Zero-point energy of CNO⁻ with the exact kinetic energy

In CNO⁻, let ρ₁ and ρ₂ be the vectors from the central N to C and O, in units of 1.177 and 1.267 Å, and θ the angle between them. Put uᵢ = 1/|ρᵢ|, zᵢ = 1 − uᵢ and d = cos θ + 1. With the commonest isotopes and the centre of mass removed, in cm⁻¹,

H = −1.014∇₁² − 0.6565∇₂² − (0.9322∇₁ + 0.866∇₂)² + V₁ + V₂ + (1.014u₁² + 0.6565u₂²)(15000d − 1900d²) + W,
V₁ = 545000z₁² − 447000z₁³ + 4000000z₁⁶,
V₂ = 302000z₂² − 503000z₂³ + 40000000z₂⁶,
W = 52000z₁z₂.

The potential was fitted to B3LYP/def2-TZVPPD gradients near equilibrium, except for the sixth powers, which were added to keep each Vᵢ above most of its quadratic term. The rounded numbers define H. Bound the lowest of its levels E₀ ≤ E₁ ≤ … with zero angular momentum. All claims are about this model, not about experiment.

Bounds, including any figure marked "at least", are rounded outwards (lower ones down, upper ones up), and the coefficients of inequalities in the safe direction. Gaps and percentages come from the printed bounds.

Three steps lead to a solvable operator below H. The term with the sum of gradients is the central N atom's kinetic energy, which is nonnegative and is dropped. By Sturm's theorem V₁ ≥ 443000z₁² and V₂ ≥ 246000z₂². And completing squares, 52000z₁z₂ ≥ −27000z₁² − 25100z₂².

At zero angular momentum ψ depends only on the lengths ρᵢ and on c = cos θ, and on ρ₁ρ₂ψ each −∇ᵢ² acts as −∂²/∂ρᵢ² + uᵢ²L², with L² = −∂_c(1 − c²)∂_c. What is left therefore separates, since both bonds see the same angular operator L² + 15000d − 1900d². Its lowest levels λ are at least 172.57, 517.22 and 860.09, as found in Legendre polynomials with the potential among high degrees replaced by its minimum.

Each bond is then a Kratzer problem k(−∂²/∂ρ² + λu²) + Dz², with levels D(1 − g/n²) for g = D/k and n = v + ½ + √(g + λ + ¼), v = 0, 1, …. For N–C, k = 1.014 and D = 443000 − 27000 = 416000, so g ≈ 410256 and the lowest has n − √g ≈ 0.634893 and an energy of at least 823.47. For N–O, k = 0.6565 and D = 246000 − 25100 = 220900, so g ≈ 336481 and the lowest has n − √g ≈ 0.648946 and an energy of at least 493.42. Adding the two bonds' energies at the same λ, for quanta (v₁, v₂, angular), gives E₀ ≥ 1316.89 from (0, 0, 0), E₁ ≥ 1890.18 from (0, 0, 1), E₂ ≥ 2074.02 from (0, 1, 0) and E₃ ≥ 2459.48 from (0, 0, 2) (200 ms).

That bound on E₀ is 766 under the best upper bound below, or 37% of E₀. In the best trial state below (uncertified), the central atom's kinetic energy accounts for 484 of it, the lowered stretching curves for 145 and the cross terms for 38; the other 99 is gained by relaxing the state.

Temple's inequality needs a bound on E₁ above E₀ ≈ 2082.8, and 1890.18 is below it. Call the separable operator H₀. The levels of H₀ + t(H − H₀) rise with t, so a lower bound at one t holds at all larger t, and for H. If at some t a level's Ritz value is under the known bound on the next, Lehmann's method bounds that level and all lower ones from below. Starting from the separable state (0, 0, 2), with 520 functions (25 s):

t | known | Ritz value of the level beneath, at this t | new bounds
0.26 | E₃ ≥ 2459.48 | 2417.3 | E₂ ≥ 2417.3
0.36 | E₂ ≥ 2417.3 | 2365.8 | E₁ ≥ 2365.7

Now take ρ₁^538.9 exp(−538ρ₁) ρ₂^464.5 exp(−463ρ₂) (1 − cos θ)^102 times a polynomial in ρ₁, ρ₂ and cos θ. All integrals are rational multiples of its norm (3.2 s). The Ritz energy ε is an upper bound, and with E₁ ≥ 2365.7 and the variance σ², Temple's lower bound is ε − σ²/(2365.7 − ε), provided that the denominator is positive.

degree | functions | ε | σ² | Temple's bound | gap/E₀
0 | 1 | 2150 | 206100 | 1194 | 46%
2 | 10 | 2087 | 18530 | 2019 | 3.3%
4 | 35 | 2083.0 | 1465 | 2077.8 | 0.25%
6 | 84 | 2082.80 | 115.8 | 2082.38 | 0.020%
8 | 165 | 2082.781 | 8.536 | 2082.750 | 0.0015%
10 | 286 | 2082.7796 | 0.5496 | 2082.7775 | 0.00010%

So 2082.7775 ≤ E₀ ≤ 2082.7796 for CNO⁻. The harmonic frequencies of this H are 2112.5, 1083.2, 495.7 and 495.7, and half their sum, 2093.55, is too high by at least 10. The best state has ⟨z₁⟩ = 0.00322, ⟨z₂⟩ = 0.00503 and ⟨d⟩ = 0.0099, uncertified.

Gaps and ratios use the printed bounds unless stated. Intermediate decimals and uncertified values are each rounded from full precision, but the half sum and the gain from relaxing use the printed ones. The final lower bound is the row of degree 10.